Ground-state bootstrap of a soft mode with three components

On the whole of ℝ³, with ħ = 1, H = ½(p_x² + p_y² + p_z²) + V and
  V = 2(x² + y² + z²) + 0.5(x² + y² + z²)² − 3(x²y² + x²z² + y²z²) + 0.5(x² + y² + z²)³ + 0.25xyz.
Bound the ground energy E₀ on both sides.

Bounds, including derived ones, are rounded outwards (lower ones down, upper ones up). Widths, growth factors and percentages come from the printed numbers, and keep two significant digits.

Expanded, V = 0.5x⁶ + 1.5x⁴y² + 1.5x⁴z² + 1.5x²y⁴ + 3x²y²z² + 1.5x²z⁴ + 0.5y⁶ + 1.5y⁴z² + 1.5y²z⁴ + 0.5z⁶ + 0.5x⁴ − 2x²y² − 2x²z² + 0.5y⁴ − 2y²z² + 0.5z⁴ + 0.25xyz + 2x² + 2y² + 2z². The ground state is invariant under (y, z) → (−y, −z), (x, z) → (−x, −z), (y, z) → (z, y) and (x, y) → (y, x). The partial derivatives of V are
  V_x = 3x⁵ + 6x³y² + 6x³z² + 3xy⁴ + 6xy²z² + 3xz⁴ + 2x³ − 4xy² − 4xz² + 0.25yz + 4x
  V_y = 3x⁴y + 6x²y³ + 6x²yz² + 3y⁵ + 6y³z² + 3yz⁴ − 4x²y + 2y³ − 4yz² + 0.25xz + 4y
  V_z = 3x⁴z + 6x²y²z + 6x²z³ + 3y⁴z + 6y²z³ + 3z⁵ − 4x²z − 4y²z + 2z³ + 0.25xy + 4z
Stationarity, ⟨[H, O]⟩ = 0, gives
  O = xp_x: ⟨p_x²⟩ = 3⟨x⁶⟩ + 6⟨x⁴y²⟩ + 6⟨x⁴z²⟩ + 3⟨x²y⁴⟩ + 6⟨x²y²z²⟩ + 3⟨x²z⁴⟩ + 2⟨x⁴⟩ − 4⟨x²y²⟩ − 4⟨x²z²⟩ + 0.25⟨xyz⟩ + 4⟨x²⟩
So E₀ = ⟨ε⟩, with ε = 2x⁶ + 6x⁴y² + 6x⁴z² + 6x²y⁴ + 12x²y²z² + 6x²z⁴ + 2y⁶ + 6y⁴z² + 6y²z⁴ + 2z⁶ + 1.5x⁴ − 6x²y² − 6x²z² + 1.5y⁴ − 6y²z² + 1.5z⁴ + 0.625xyz + 4x² + 4y² + 4z².

Every state has ⟨O†O⟩ ≥ 0, and the ground state also has ⟨O†[H, O]⟩ ≥ 0, as O cannot lower its energy. For O = ∂_x + W, with a polynomial W, these are ⟨P⟩ ≥ 0 and ⟨N⟩ ≥ 0, where
  P = xV_x + W² − W_x, N = ½V_xx − 2WV_x + 0.5|∇W|², and likewise in the other variables.

From below:
  O = ∂_x + 2.2x + 0.04yz + 0.57x³ − 0.01xy² − 0.01xz²: P₁ = 3.3249x⁶ + 5.9886x⁴y² + 5.9886x⁴z² + 3.0001x²y⁴ + 6.0002x²y²z² + 3.0001x²z⁴ + 0.0456x³yz − 0.0008xy³z − 0.0008xyz³ + 4.508x⁴ − 4.044x²y² − 4.044x²z² + 0.0016y²z² + 0.426xyz + 7.13x² + 0.01y² + 0.01z² − 2.2
  O = ∂_y + 2.2y + 0.04xz − 0.01x²y + 0.57y³ − 0.01yz²: P₂ = 3.0001x⁴y² + 5.9886x²y⁴ + 6.0002x²y²z² + 3.3249y⁶ + 5.9886y⁴z² + 3.0001y²z⁴ − 0.0008x³yz + 0.0456xy³z − 0.0008xyz³ − 4.044x²y² + 0.0016x²z² + 4.508y⁴ − 4.044y²z² + 0.426xyz + 0.01x² + 7.13y² + 0.01z² − 2.2
  O = ∂_z + 2.2z + 0.04xy − 0.01x²z − 0.01y²z + 0.57z³: P₃ = 3.0001x⁴z² + 6.0002x²y²z² + 5.9886x²z⁴ + 3.0001y⁴z² + 5.9886y²z⁴ + 3.3249z⁶ − 0.0008x³yz − 0.0008xy³z + 0.0456xyz³ + 0.0016x²y² − 4.044x²z² − 4.044y²z² + 4.508z⁴ + 0.426xyz + 0.01x² + 0.01y² + 7.13z² − 2.2
  ε − 0.5P₁ − 0.5P₂ − 0.5P₃ = 0.33755x⁶ + 1.50565x⁴y² + 1.50565x⁴z² + 1.50565x²y⁴ + 2.9997x²y²z² + 1.50565x²z⁴ + 0.33755y⁶ + 1.50565y⁴z² + 1.50565y²z⁴ + 0.33755z⁶ − 0.022x³yz − 0.022xy³z − 0.022xyz³ − 0.754x⁴ − 1.9568x²y² − 1.9568x²z² − 0.754y⁴ − 1.9568y²z² − 0.754z⁴ − 0.014xyz + 0.425x² + 0.425y² + 0.425z² + 3.3
This equals 3.293 + Σ vᵀGv, where the positive pivots of G's Gaussian elimination show that it is a sum of squares:
  v = (xyz, 1), G = [0.0637, −0.0169; −0.0169, 0.007], pivots ≈ 0.064, 0.0025
  v = (xz², xy², x³, x), G = [0.63565, 0.488, 0.430825, −0.4874; 0.488, 0.63965, 0.432825, −0.48964; 0.430825, 0.432825, 0.33755, −0.377; −0.4874, −0.48964, −0.377, 0.425], pivots ≈ 0.64, 0.27, 0.0062, 2.1×10⁻⁴
  v = (yz², y³, x²y, y), G = [0.63565, 0.430825, 0.488, −0.4874; 0.430825, 0.33755, 0.433, −0.377; 0.488, 0.433, 0.64, −0.49; −0.4874, −0.377, −0.49, 0.425], pivots ≈ 0.64, 0.046, 0.036, 5.8×10⁻⁵
  v = (z³, y²z, x²z, xy, z), G = [0.33755, 0.435, 0.435, −0.011, −0.377; 0.435, 0.644, 0.492, −0.011, −0.491; 0.435, 0.492, 0.644, −0.011, −0.491; −0.011, −0.011, −0.011, 0.00248, 0.0099; −0.377, −0.491, −0.491, 0.0099, 0.425], pivots ≈ 0.34, 0.083, 0.027, 7.6×10⁻⁴, 3.1×10⁻⁴
Hence E₀ ≥ 3.293.

From above:
  O = ∂_x + 3.2x: N₄ = −19.2x⁶ − 38.4x⁴y² − 38.4x⁴z² − 19.2x²y⁴ − 38.4x²y²z² − 19.2x²z⁴ − 5.3x⁴ + 34.6x²y² + 34.6x²z² + 1.5y⁴ + 3y²z² + 1.5z⁴ − 1.6xyz − 22.6x² − 2y² − 2z² + 7.12
  O = ∂_y + 3.2y: N₅ = −19.2x⁴y² − 38.4x²y⁴ − 38.4x²y²z² − 19.2y⁶ − 38.4y⁴z² − 19.2y²z⁴ + 1.5x⁴ + 34.6x²y² + 3x²z² − 5.3y⁴ + 34.6y²z² + 1.5z⁴ − 1.6xyz − 2x² − 22.6y² − 2z² + 7.12
  O = ∂_z + 3.2z: N₆ = −19.2x⁴z² − 38.4x²y²z² − 38.4x²z⁴ − 19.2y⁴z² − 38.4y²z⁴ − 19.2z⁶ + 1.5x⁴ + 3x²y² + 34.6x²z² + 1.5y⁴ + 34.6y²z² − 5.3z⁴ − 1.6xyz − 2x² − 2y² − 22.6z² + 7.12
  −ε − 0.2N₄ − 0.2N₅ − 0.2N₆ = 1.84x⁶ + 5.52x⁴y² + 5.52x⁴z² + 5.52x²y⁴ + 11.04x²y²z² + 5.52x²z⁴ + 1.84y⁶ + 5.52y⁴z² + 5.52y²z⁴ + 1.84z⁶ − 1.04x⁴ − 8.44x²y² − 8.44x²z² − 1.04y⁴ − 8.44y²z² − 1.04z⁴ + 0.335xyz + 1.32x² + 1.32y² + 1.32z² − 4.272
This equals −4.4 + Σ vᵀGv:
  v = (xyz, x², 1), G = [1.048, 0, 0.1675; 0, 0.6958, −0.208; 0.1675, −0.208, 0.128], pivots ≈ 1.0, 0.70, 0.039
  v = (xz², xy², x³, x), G = [5.6834, 1.996, 0.5185, −2.455; 1.996, 5.6834, 0.5185, −2.455; 0.5185, 0.5185, 1.84, −0.8679; −2.455, −2.455, −0.8679, 1.736], pivots ≈ 5.7, 5.0, 1.8, 0.0038
  v = (yz², y³, x²y, y), G = [5.59, −0.0345, 1.5, −2.11; −0.0345, 1.84, −0.0817, −0.52; 1.5, −0.0817, 4.483, −1.765; −2.11, −0.52, −1.765, 1.32], pivots ≈ 5.6, 1.8, 4.1, 0.0042
  v = (z³, y²z, x²z, z), G = [1.84, −0.035, −0.0817, −0.52; −0.035, 5.589, 1.5, −2.11; −0.0817, 1.5, 4.483, −1.765; −0.52, −2.11, −1.765, 1.32], pivots ≈ 1.8, 5.6, 4.1, 0.0041
Hence E₀ ≤ 4.4.

Give weight 1 to x, y and z and weight 3 to each momentum. Both conditions, for all O up to a total weight, and stationarity, for products of two such O, form a semidefinite program in the moments. Its least and greatest ⟨H⟩ bound E₀, and its duals are checked exactly. The width between the bounds is relative to the zero-point energy, E₀ − min V ≈ 3.38.

constraints | free moments | lower | upper | width | seconds
⟨V⟩ with position moments only | 8 | −0.0001 | none | — | 0.02
weight 3, without ⟨O†[H, O]⟩ ≥ 0 | 8 | 3.301 | none | — | 0.03
weight 3 (23 operators) | 11 | 3.301 | 3.93 | 0.19 | 0.05
weight 4 (47 operators) | 22 | 3.363 | 3.410 | 0.014 | 0.1
weight 5 (86 operators) | 38 | 3.38238 | 3.3846 | 6.6×10⁻⁴ | 0.3
weight 6 (150 operators) | 59 | 3.382991 | 3.383070 | 2.3×10⁻⁵ | 1
weight 7 (249 operators) | 92 | 3.38301168 | 3.38301187 | 5.6×10⁻⁸ | 4

Trial states give E₀ ≤ 3.3859 (Hartree product) and E₀ ≤ 3.38301178 (24 oscillator states a variable). The bootstrap's upper bound passes the first at weight 5.

With constraints left out at weight 5, each bound's distance from the opposite end of the best interval, [3.38301168, 3.38301178], grows by the factor in brackets:

restriction | lower | upper
momenta appear in no product | 3.3767 (×10) | 3.77 (×240)
no O above weight 3 mixes variables | 3.336 (×74) | 3.61 (×140)
no O above weight 3 mixes three variables | 3.38210 (×1.4) | 3.3862 (×2.0)
⟨O†[H, O]⟩ ≥ 0 only to weight 4, stationarity kept | 3.38235 (×1.0) | 3.395 (×7.5)
⟨O†O⟩ only to weight 4 | 3.365 (×29) | 3.407 (×15)

The same constraints bound other means. The further columns are uncertified.

mean of | certified at weight 5 | a loose optimum at weight 3, without ⟨O†[H, O]⟩ ≥ 0 | Hartree product state
x² | [0.19207, 0.19250] | 0.20 | 0.19
x²y² | [0.03589, 0.03615] | 0.042 | 0.037
x⁴ | [0.10235, 0.10273] | 0.11 | 0.10
p_x² | [1.3167, 1.3181] | 1.27 | 1.32

O = x − 0.01yz − 0.09x³ − 0.03xy² − 0.03xz² has zero mean, ⟨O[H, O]⟩ ≤ 0.4413 and ⟨O²⟩ ≥ 0.1702, so E₁ − E₀ ≤ 2.593 (diagonalization gives 2.590). The variance of x is at least 0.192, so the dipole sum rule makes its polarizability at least 4 × 0.192² ≥ 0.147. A Gaussian with variances 0.19, 0.19 and 0.19 gives E₀ ≤ 3.4197, above the best upper bound by 1.1% of the zero-point energy.